Weighted clusters for the spin-1/2 XXZ model on the triangle-decorated simple cubic lattice, J = (1, 1), Δ = 0.5

Spins 1/2 sit on the infinite simple cubic lattice with an extra site joined to both ends of every bond. Its 3D cell has four sites (A, B1 to B3), and A(1,0,0) is A shifted by (1,0,0) cells. Each cell's nine bonds form two symmetry classes:
class 1, J₁ = 1: A–A(1,0,0), A–A(0,1,0), A–A(0,0,1) (original bonds, making a connected net)
class 2, J₂ = 1: A–B1, A–B1(0,1,0), A–B2, A–B2(0,0,1), A–B3, A–B3(−1,0,0) (making a connected net)
H = Σ J (SˣᵢSˣⱼ + SʸᵢSʸⱼ + Δ SᶻᵢSᶻⱼ) counts each bond once, with Δ = 0.5 and ħ = 1. Bound the ground-state energy per site, e.

Bounds are rounded outwards (lower ones down, upper ones up). Gaps and percentages come from the printed numbers.

Let t₁, t₂ be the means of ⟨SˣSˣ + SʸSʸ⟩ over each class and z₁, z₂ those of ⟨SᶻSᶻ⟩ over each class. Then e = 0.75 t₁ + 1.5 t₂ + 0.375 z₁ + 0.75 z₂. One bond splits by its total Sᶻ, with levels −0.625, 0.375, 0.125. Term by term, e ≥ −(9/4) × 0.625 > −1.4063.

Any state bounds e from above. These repeat a unit along the given cell vectors, perhaps with commuting or disjoint gates on top, so that interval arithmetic can evaluate them on the infinite lattice.
optimized unit | repeated by | e ≤
eight unentangled spins | (1,1,0) (1,0,1) (0,1,1) | −0.2812
eight spins with 18 commuting gates exp(−iθSᶻSᶻ), one a bond, in local axes | (1,1,0) (1,0,1) (0,1,1) | −0.3227
one 16-site cluster | (1,0,1) (1,0,−1) (0,2,0) | −0.3181
one 16-site cluster joined by three 4-site gates | (1,0,1) (1,0,−1) (0,2,0) | −0.3388

For Anderson's cluster bound, spread one cell's total couplings, 3 for t₁, 6 for t₂, 1.5 for z₁ and 3 for z₂, over the matching terms in a cluster, to make an operator W. Averaged over its symmetry copies, ⟨W⟩ = 4e in the ground state, so e ≥ λ/4 for its lowest eigenvalue λ. The weights can be tuned, and other terms added with weights that cancel over equivalent places, since neither changes that average. These are six of 50 clusters tried with tuned weights, each the best trade-off of bound and simplicity in its size range, except V, picked as a weaker contrast:
I, A with four of its twelve neighbours: A, B3(−1,0,0), A(−1,0,0), B3, A(1,0,0)
II, a class-2 bond with five of its eleven neighbours: A, B1, A(0,−1,0), B3(−1,0,0), A(−1,0,0), B3, A(1,0,0)
III, A with eight of its twelve neighbours: A, B1, B2, B1(0,1,0), B2(0,0,1), A(0,1,0), A(0,−1,0), A(0,0,1), A(0,0,−1)
IV, A with eleven of its twelve neighbours: A, B3(−1,0,0), A(−1,0,0), B3, B1, B2, B1(0,1,0), B2(0,0,1), A(0,1,0), A(0,−1,0), A(0,0,1), A(0,0,−1)
V, a class-1 bond with ten of its 21 neighbours: A, A(1,0,0), B3(1,0,0), B3(−1,0,0), A(0,1,0), A(0,−1,0), A(0,0,1), A(0,0,−1), A(1,1,0), A(1,−1,0), A(1,0,1), A(1,0,−1)
VI, A with its twelve neighbours: A, B1, B2, B3, B1(0,1,0), B2(0,0,1), B3(−1,0,0), A(1,0,0), A(−1,0,0), A(0,1,0), A(0,−1,0), A(0,0,1), A(0,0,−1)

The table has certified lower bounds on e, with the number of free weights in brackets. The gap is from a row's best bound to the best trial state's energy, relative to that energy's magnitude, 0.3388.
cluster | sites | bonds by class | equal weights | tuned weights | added pair terms | added four-site terms | gap | seconds
I | 5 | 2+4 | −0.4688 | −0.4688 (2) | none free | none free | 38% | 0.1
II | 7 | 3+6 | −0.4688 | −0.4365 (8) | −0.4365 (10) | −0.4365 (32) | 29% | 0.3
III | 9 | 4+8 | −0.4688 | −0.4022 (2) | none free | none free | 19% | 0.5
IV | 12 | 5+11 | −0.5126 | −0.3744 (10) | −0.3724 (26) | not run | 9.9% | 2
V | 12 | 13+2 | −1.0890 | −0.9657 (4) | −0.9615 (6) | −0.9615 (40) | 184% | 8
VI | 13 | 6+12 | −0.4688 | −0.3682 (2) | none free | not run | 8.7% | 2
On VI, tuned weights close 77% of the gap from −0.4688 and added pair terms none. The 9 sites of III beat the 12 of V by 0.5593.

Number the sites of VI from 1 to 13. Each row's terms share its weight evenly.
for | terms | equal weight | mean in a ground state of that W | tuned weight
t₁ | 1–8, 1–9, 1–10, 1–11, 1–12, 1–13 | 3 | −0.048 | 3
t₂ | 1–2, 1–3, 1–4, 1–5, 1–6, 1–7 | 3 | −0.048 | 3.886
t₂ | 2–11, 3–13, 4–8, 5–10, 6–12, 7–9 | 3 | −0.405 | 2.114
z₁ | 1–8, 1–9, 1–10, 1–11, 1–12, 1–13 | 1.5 | −0.024 | 1.5
z₂ | 1–2, 1–3, 1–4, 1–5, 1–6, 1–7 | 1.5 | −0.024 | 2.897
z₂ | 2–11, 3–13, 4–8, 5–10, 6–12, 7–9 | 1.5 | −0.202 | 0.103
Equal weights let t₂ be −0.405 on 2–11 but −0.048 on the equivalent 1–2. Tuning gives these two terms the weights 0.35 and 0.65, and both means become −0.186 in a mixture of the tuned W's lowest states. For total Sᶻ = 1/2, 3/2, 5/2, 7/2, 9/2, W's lowest levels are −1.4727, −1.4710, −1.4725, −1.4724, −1.4704, and no other sector goes below the least of them. With these rounded weights, interval Cholesky factorization proves W ≥ −1.4728, so e ≥ −0.3682.

So −0.3682 ≤ e ≤ −0.3388, which is 0.0576 to 0.0870 below the unentangled state's −0.2812.
uncertified mean | optimum of cluster VI | best trial state | difference × coefficient in e
t₁ | −0.0444 | 0.0509 | 0.0715
t₂ | −0.1858 | −0.2198 | −0.0510
z₁ | 0.0004 | 0.0088 | 0.0032
z₂ | −0.0749 | −0.0674 | 0.0056
The last column adds up to 0.0293, which differs from cluster VI's gap of 0.0294 owing to rounding.

Retuning cluster IV, without added terms, at other values of Δ gives these bounds, beside its uncertified means:
Δ | e ≥ | t₁ | t₂ | z₁ | z₂
−0.1 | −0.3143 | −0.07 | −0.18 | 0.003 | −0.06
0.1 | −0.3325 | −0.07 | −0.18 | 0.004 | −0.06
0.3 | −0.3524 | −0.06 | −0.18 | −0.002 | −0.07
0.7 | −0.3987 | −0.08 | −0.17 | −0.0003 | −0.08
0.9 | −0.4253 | −0.06 | −0.17 | −0.01 | −0.09
1.3 | −0.4865 | −0.03 | −0.17 | −0.03 | −0.09
Used as a trial state at another Δ, the original ground state has energy e + (0.75 z₁ + 1.5 z₂)(Δ − 0.5), which can't be below that row's bound. Since e ≤ −0.3388, Δ = 1.3 gives 0.75 z₁ + 1.5 z₂ ≥ (−0.4865 + 0.3388)/0.8 ≥ −0.185 and Δ = −0.1 gives 0.75 z₁ + 1.5 z₂ ≤ (−0.3143 + 0.3388)/(−0.6) ≤ −0.040.